Ground state of a quantum graph with one independent loop and five Dirichlet ends

The wires are AB, BC, BD, BE, DF, DG, EI, GH, GI, GJ, JK, EO, HO, HO, IO, JO of length 1. On each, the Hamiltonian is −d²/dx². At an end marked O, ψ = 0. At the vertices A to K, ψ is continuous and its outgoing slopes add up to zero. Bound the lowest level λ₁.

Bounds are rounded outwards (lower ones down, upper ones up), and the tabulated energies are rounded up. Gaps come from the printed bounds.

The total length is 16, and cutting AB, BC, DF or JK would isolate a part from O, so rearrangement onto an interval with one free end gives λ₁ ≥ π²/1024 ≥ 0.00963.

The torsion function w solves −w″ = 1. Its vertex values, named after the vertices, obey Σ(own − neighbour's)/ℓ = Σℓ/2, summed over a vertex's wires, of lengths ℓ:

2A − 2B = 1
−A + 4B − C − D − E = 2
−2B + 2C = 1
−2B + 6D − 2F − 2G = 3
−2B + 6E − 2I = 3
−2D + 2F = 1
−D + 4G − H − I − J = 2
−2G + 6H = 3
−2E − 2G + 6I = 3
−2G + 6J − 2K = 3
−2J + 2K = 1

So (A, B, C, D, E, F, G, H, I, J, K) = (1465, 1360, 1465, 1316, 774, 1421, 852, 389, 647, 636, 741)/210.

wire | ℓ | w, with x from the first end | maximum | ∫w | ∫w²
AB | 1 | 293/42 − x²/2 | 293/42 at A | 143/21 | 46.39
BC | 1 | 136/21 + x − x²/2 | 293/42 at C | 143/21 | 46.39
BD | 1 | 136/21 + 61x/210 − x²/2 | 6.518 at x = 61/210 | 6.4548 | 41.67
BE | 1 | 136/21 − 481x/210 − x²/2 | 136/21 at B | 5.1643 | 27.32
DF | 1 | 94/15 + x − x²/2 | 203/30 at F | 33/5 | 43.58
DG | 1 | 94/15 − 359x/210 − x²/2 | 94/15 at D | 5.2452 | 27.92
EI | 1 | 129/35 − 11x/105 − x²/2 | 129/35 at E | 52/15 | 12.05
GH | 1 | 142/35 − 179x/105 − x²/2 | 142/35 at G | 3.0381 | 9.64
GI | 1 | 142/35 − 10x/21 − x²/2 | 142/35 at G | 3.6524 | 13.42
GJ | 1 | 142/35 − 37x/70 − x²/2 | 142/35 at G | 3.6262 | 13.24
JK | 1 | 106/35 + x − x²/2 | 3.529 at K | 3.3619 | 11.32
EO | 1 | 129/35 − 223x/70 − x²/2 | 129/35 at E | 1.9262 | 4.84
HO | 1 | 389/210 − 142x/105 − x²/2 | 1.852 at H | 1.0095 | 1.31
HO | 1 | 389/210 − 142x/105 − x²/2 | 1.852 at H | 1.0095 | 1.31
IO | 1 | 647/210 − 271x/105 − x²/2 | 3.081 at I | 1.6238 | 3.43
JO | 1 | 106/35 − 177x/70 − x²/2 | 106/35 at J | 1.5976 | 3.32

For a positive function, the least value of −w″/w is a lower bound (Barta), so λ₁ ≥ 1/max w ≥ 0.1433. As a trial state, w gives λ₁ ≤ ∫w/∫w² ≈ 61.395/307.15, at most 0.1999.

Grounding one more vertex (ψ = 0 there) gives a lowest level of at most λ₂. The new torsion function peaks at 4.495 for A, 2.645 for B, 4.495 for C, 2.933 for D, 4.782 for E, 4.758 for F, 85/18 for G, 6.524 for H, 5.481 for I, 6.288 for J and 20/3 for K. With B grounded it has A = 1/2, C = 1/2, D = 118/55, E = 57/55, F = 291/110, G = 126/55, H = 139/110, I = 177/110, J = 118/55, K = 291/110 and peaks at F and at K, so Barta gives λ₂ ≥ 0.378.

The energy of w is 61.395/307.15 ≈ 0.19989, and its variance is 16/307.15 − 0.19989² ≈ 0.01214. Temple's bound is 0.19989 − 0.01214/(0.378 − 0.19989), so λ₁ ≥ 0.1317, no better than Barta's 0.1433. Each further step solves −v″ = w and replaces w by v. The table gives its energy and variance, and Temple's bound both with λ₂ ≥ 0.378 and with λ₂ ≥ 0.651, which an exact count of levels proves.

step | upper | variance | lower, with 0.378 | with 0.651 | smaller gap/upper | time so far
1 | 0.1999 | 0.01214 | 0.1317 | 0.1729 | 14% | <1 ms
2 | 0.190513 | 0.00033 | 0.18875 | 0.18979 | 0.38% | 2 ms
3 | 0.1899396 | 2.35×10⁻⁵ | 0.189814 | 0.189888 | 0.027% | 4 ms
4 | 0.1898947 | 1.9×10⁻⁶ | 0.1898845 | 0.1898905 | 0.0022% | 6 ms